Hydrogen in a spherical cavity with a screening cloud: Temple and Lehmann bounds

In atomic units, H = −½∇² − 1/r + 0.25 − (1/432)r² acts in the 3D continuum region r < 6, with ψ = 0 at r = 6. The terms after the first two are the potential of a uniform cloud of charge −1 that fills the ball. Enclose E, the lowest level with ℓ = 2. Levels are counted within that sector.

Bounds, including intermediate ones, are rounded outwards (lower ones down, upper ones up). Gaps and percentages come from the printed numbers.

If E < ρ ≤ E₂, the second level, then (H − E)(H − ρ) ≥ 0. That gives Temple's E ≥ ⟨H⟩ − variance/(ρ − ⟨H⟩) whenever ⟨H⟩ < ρ. The terms 0.25 − (1/432)r² are at least 1/6. Removing the wall at r = 6 lowers every level, to the Coulomb level n = 2 + 2 = 4, so E₂ ≥ −1²/(2·4²) + 1/6 ≥ 0.1354. A share 0.22 of the kinetic energy holds −1/r above its level n = 3, −(1/18)/0.22. The other 0.78 sees the empty cavity, whose second level exceeds 1.148, so E₂ ≥ 0.78·1.148 − (1/18)/0.22 + 1/6 ≥ 0.8095. The tangent 1/r ≤ (9/8)/r² + 2/9 turns the empty cavity's Bessel order 5/2 into 2. That function's second positive zero exceeds 8.417, so E₂ ≥ 8.417²/72 − 2/9 + 1/6 ≥ 0.9284. Rounding down, take ρ = 0.92.

Put r = 6x and write the radial function as r² f(x). On 0 < x < 1,
  Hf = [−x f″ − 6f′ − (12 − 18x + 6x³)f]/(72x).
The measure is x⁶ dx, and f needs f(1) = 0. The first three basis functions are
  f₁ = 1 − x,  Hf₁ = −(1/12)/x + 5/12 − (1/4)x − (1/12)x² + (1/12)x³
  f₂ = x − x²,  Hf₂ = −(1/12)/x + 1/36 + (5/12)x − (1/4)x² − (1/12)x³ + (1/12)x⁴
  f₃ = x² − x³,  Hf₃ = −7/36 + (1/6)x + (5/12)x² − (1/4)x³ − (1/12)x⁴ + (1/12)x⁵
i, j | ⟨fᵢ, fⱼ⟩ | ⟨fᵢ, Hfⱼ⟩ | ⟨Hfᵢ, Hfⱼ⟩
1, 1 | 1/252 | 151/83160 | 2767/2162160
1, 2 | 1/360 | 29/20790 | 98333/77837760
2, 2 | 1/495 | 1877/1621620 | 505/370656
1, 3 | 1/495 | 227/205920 | 551/442260
2, 3 | 1/660 | 12569/12972960 | 88339/62270208
3, 3 | 1/858 | 2749/3243240 | 4060109/2646483840

Alone, f₁ has ⟨H⟩ = 151/330 ≈ 0.4576 and variance 0.11312. Subtracting 0.11312/0.4624 ≈ 0.245 gives E ≥ 0.212.
The 2×2 secular equation 81081ε² − 138084ε + 42070 = 0 has roots 0.39741 and 1.3057 (rounded up), so E ≤ 0.39741. Lehmann's vector, which maximizes the Temple bound, is near
  f = 13f₁ − 10f₂ = 13 − 23x + 10x²,
  Hf = −(1/4)/x + 185/36 − (89/12)x + (17/12)x² + (23/12)x³ − (5/6)x⁴,
with ⟨H⟩ = 194401/487890 ≈ 0.3984525 and variance 0.0011801. Subtracting 0.0011801/0.52155 ≈ 0.0022627 gives E ≥ 0.39618.
The 3×3 secular equation ε³ − 4.17033ε² + 4.31287ε − 1.11713 ≈ 0 has roots 0.39676, 1.0241 and 2.7496 (rounded up), so E ≤ 0.39676. Lehmann's vector is near
  f = 97f₁ − 113f₂ + 32f₃ = 97 − 210x + 145x² − 32x³,
  Hf = (4/3)/x + 559/18 − 66x + (67/2)x² + (19/2)x³ − (145/12)x⁴ + (8/3)x⁵,
with ⟨H⟩ ≈ 0.39675888 and variance 1.618e-5. Subtracting 1.618e-5/0.5232 ≈ 0.00003093 gives E ≥ 0.3967279.

More polynomials close the gap, which is given relative to Δ = E₂ − E ≈ 0.625:
functions | Ritz upper | Temple with Ritz's vector | Lehmann lower | gap/Δ | seconds
1 | 0.46 | 0.21 | 0.21 | 0.40 | 0.001
2 | 0.3975 | 0.3917 | 0.3962 | 0.0021 | 0.002
3 | 0.396752 | 0.396700 | 0.396730 | 3.5e-5 | 0.003
4 | 0.39674754 | 0.39674689 | 0.39674726 | 4.5e-7 | 0.004
6 | 0.3967475005 | 0.3967474923 | 0.3967474972 | 5.3e-9 | 0.007

The lower bound that each floor gives, with three functions (the last is min Hψ/ψ for a polynomial with one node):
floor | ρ | Lehmann
free atom | 0.1354 | no bound
shared kinetic energy | 0.8095 | 0.3967235
inverse-square tangent | 0.9284 | 0.3967308
local energy | 1.021 | 0.3967359
At ρ = 0.92, raising the lower bound from 0.396730 to 0.3967474972 closes 80% of the 3-function gap.

Local-energy bounds on the lowest level at four values of ℓ:
ℓ | lower | upper
0 | −0.25608 | −0.25607
1 | 0.16959 | 0.16960
2 | 0.39674 | 0.39675
3 | 0.63262 | 0.63263
So E lies above the lowest levels of ℓ = 0 and 1, and below every level of ℓ = 3.